Delsarte–Yudin bounds for 120 axes on ℝP⁷ with the inverse-cube repulsion 1/r³

N = 120 undirected axes in ℝ⁸ act as classical particles. Two at an angle θ have the distance r = sin θ. The energy E sums 1/r³ over all 7140 pairs, and E₀ is its minimum.

Bounds are rounded outwards (lower ones down, upper ones up). Gaps come from the printed bounds.

With t = cos²θ, a pair has f(t) = 1/(1 − t)^(3/2). The zonal polynomials of ℝP⁷ are P₁ = (8t − 1)/7, P₂ = (40t² − 20t + 1)/21, P₃ = (896t³ − 840t² + 180t − 5)/231, P₄ = (3840t⁴ − 5376t³ + 2240t² − 280t + 5)/429, … By the addition theorem, each structure factor S_k = 1 + (1/60) Σ_pairs P_k(t) is a sum of squares. For h = Σ c_k P_k,
E = 7200 c₀ − 60 h(1) + Σ_pairs (f − h) + 60 Σ_(k≥1) c_k S_k,
so E₀ ≥ 7200 c₀ − 60 h(1) if h ≤ f and c₁, c₂, … ≥ 0.

Where should h touch f? The uniform moments are ⟨t^j⟩ = 1/8, 3/80, 1/64, … If S₁ to S_m vanished, a particle's 119 partners would have Σ t^j = 120⟨t^j⟩ − 1 = 14, 7/2, 7/8, … up to j = m. Rule m, the Gauss or Radau quadrature for these sums, puts w partners at each root t of a polynomial. As f's derivatives are nonnegative, its Hermite interpolant there is an h ≤ f. Each has c_k ≥ 0, and proves E₀ ≥ 60 Σ w f. The last column is the rule's own 1 + Σ w P_(m+1)(t), which no real configuration can make negative. All entries are calculated from the unrounded t and w.
m | polynomial | t (w) | f(t) | lower bound | S_(m+1)
1 | 17t − 2 | 2/17 (119) | 1.207 | 8614 | −3.5
2 | t(4t − 1) | 0 (63), 1/4 (56) | 1.000, 1.540 | 8953.058411 | 0
The rule for m = 3 is the same. Rule 2 has S₄ = 2.5, S₅ = 0, S₆ = 1.3, S₇ = 1.0, S₈ = 0.97, and nothing negative up to k = 14, so by duality those degrees add nothing.

The best of 1000 numerical descents has, numerically, the same distances around every particle. Its pairs lie at t = 0 (×3780), 1/4 (×3360), where f = 1.000, 1.540. Its verified energy gives 8953.058411 ≤ E₀ ≤ 8953.058412. Random positions average 9697.0, so the correlation energy (the amount that the upper bound saves) is 743.9. Relative to the correlation energy, the gap is 46% at degree 1 and under 10⁻⁵% at 2.

This configuration is thus optimal to the accuracy shown. Numerically it has S₁ = 0, S₂ = 0, S₃ = 0, S₄ = 2.52.